A particle in a wavy disc with the harmonics 1, 5 and 6

A hard wall follows (1.5ρ cos t, ρ sin t), with ρ = 1 + 0.3 cos t + 0.05 cos 5t − 0.02 cos 6t. Bound the lowest eigenvalue λ of the continuum −∇² inside.

Bounds, including those on the sums u and v, are rounded outwards (lower ones down, upper ones up). Percentages come from the printed bounds.

The area is 1.569675π, so Faber–Krahn gives λ ≥ 3.684. In polar coordinates, these two sums solve −∇²ψ = k²ψ exactly, for k = 1.95 and 2.02:

u = J₀(1.95r) + 0.61 J₁(1.95r) cos θ + 0.7 J₂(1.95r) cos 2θ − 0.09 J₃(1.95r) cos 3θ + 0.45 J₄(1.95r) cos 4θ + 2.3 J₅(1.95r) cos 5θ − 4.8 J₆(1.95r) cos 6θ
v = J₀(2.02r) + 0.83 J₁(2.02r) cos θ + 0.64 J₂(2.02r) cos 2θ + 0.08 J₃(2.02r) cos 3θ + 0.41 J₄(2.02r) cos 4θ + 1.7 J₅(2.02r) cos 5θ − 3.4 J₆(2.02r) cos 6θ

Along the part of the wall that symmetry doesn't repeat, with each term rounded to three decimals and left out if that gives zero:

t | r, θ | u on the wall | v on the wall
0° | 1.995, 0.0° | −0.402 − 0.014 + 0.273 − 0.038 + 0.119 + 0.275 − 0.206 = 0.007 | −0.395 − 0.064 + 0.228 + 0.035 + 0.117 + 0.230 − 0.173 = −0.022
15° | 1.917, 10.1° | −0.401 + 0.023 + 0.277 − 0.032 + 0.083 + 0.151 − 0.083 = 0.018 | −0.402 − 0.014 + 0.236 + 0.029 + 0.082 + 0.127 − 0.070 = −0.012
30° | 1.721, 21.1° | −0.356 + 0.112 + 0.246 − 0.015 + 0.008 − 0.041 + 0.058 = 0.012 | −0.377 + 0.114 + 0.219 + 0.014 + 0.008 − 0.035 + 0.049 = −0.008
45° | 1.500, 33.7° | −0.234 + 0.186 + 0.130 + 0.005 − 0.039 − 0.087 + 0.044 = 0.005 | −0.270 + 0.226 + 0.120 − 0.005 − 0.039 − 0.075 + 0.038 = −0.005
60° | 1.323, 49.1° | −0.087 + 0.190 − 0.046 + 0.018 − 0.035 − 0.021 − 0.010 = 0.009 | −0.130 + 0.244 − 0.043 − 0.017 − 0.036 − 0.018 − 0.009 = −0.009
75° | 1.172, 68.1° | 0.063 + 0.123 − 0.208 + 0.015 + 0.001 + 0.028 − 0.008 = 0.014 | 0.019 + 0.163 − 0.197 − 0.014 + 0.001 + 0.024 − 0.007 = −0.011
90° | 1.020, 90.0° | 0.230 − 0.245 + 0.015 + 0.006 = 0.006 | 0.189 − 0.234 + 0.016 + 0.005 = −0.024
105° | 0.910, 111.9° | 0.355 − 0.132 − 0.152 − 0.008 − 0.009 − 0.002 = 0.052 | 0.318 − 0.180 − 0.146 + 0.008 − 0.008 − 0.002 = −0.010
120° | 0.922, 130.9° | 0.341 − 0.232 − 0.031 − 0.007 − 0.010 + 0.004 − 0.001 = 0.064 | 0.303 − 0.316 − 0.029 + 0.007 − 0.010 + 0.004 − 0.001 = −0.042
135° | 1.049, 146.3° | 0.197 − 0.291 + 0.098 − 0.002 − 0.012 + 0.018 + 0.006 = 0.014 | 0.155 − 0.391 + 0.093 + 0.002 − 0.012 + 0.015 + 0.005 = −0.133
150° | 1.118, 158.9° | 0.121 − 0.318 + 0.203 + 0.006 + 0.002 + 0.006 + 0.006 = 0.026 | 0.078 − 0.424 + 0.193 − 0.006 + 0.002 + 0.006 + 0.005 = −0.146
165° | 1.026, 169.9° | 0.223 − 0.346 + 0.232 + 0.010 + 0.012 − 0.010 − 0.003 = 0.118 | 0.182 − 0.467 + 0.221 − 0.010 + 0.012 − 0.009 − 0.002 = −0.073
180° | 0.945, 180.0° | 0.315 − 0.355 + 0.221 + 0.009 + 0.011 − 0.011 − 0.004 = 0.186 | 0.277 − 0.482 + 0.212 − 0.009 + 0.012 − 0.010 − 0.003 = −0.003

A fine grid with a bound on the second derivative proves u ≥ 0.0046 and v ≤ −0.0030 on the whole wall. As v(0) = 1, a nodal domain of v lies inside, so λ ≤ 2.02² = 4.0804. If u were negative somewhere inside, that nodal domain would have the level 1.95², and so by Faber–Krahn an area of at least 1.520π. For r ≤ 0.25, |Jₘ(x)| ≤ (x/2)ᵐ/m! gives u ≥ J₀(0.4875) − 0.170 > 0. The remaining area 1.507175π is too small. So u is positive, and by Barta λ ≥ 1.95² = 3.8025. Linear programs for the coefficients, which must leave a margin for the gaps in the grid, give:

highest order | lower | upper | gap/upper | time
0 | 1.45 | none found | – | 0.2 s
1 | 2.25 | 5.56 | 60% | 0.3 s
2 | 3.45 | 4.37 | 21% | 0.4 s
4 | 3.77 | 4.10 | 8.0% | 0.6 s
7 | 3.87 | 4.04 | 4.2% | 0.9 s
11 | 3.926 | 3.987 | 1.5% | 1.2 s
17 | 3.926 | 3.987 | 1.5% | 1.9 s

The best lower bound, 3.926, beats Faber–Krahn by 6.6%.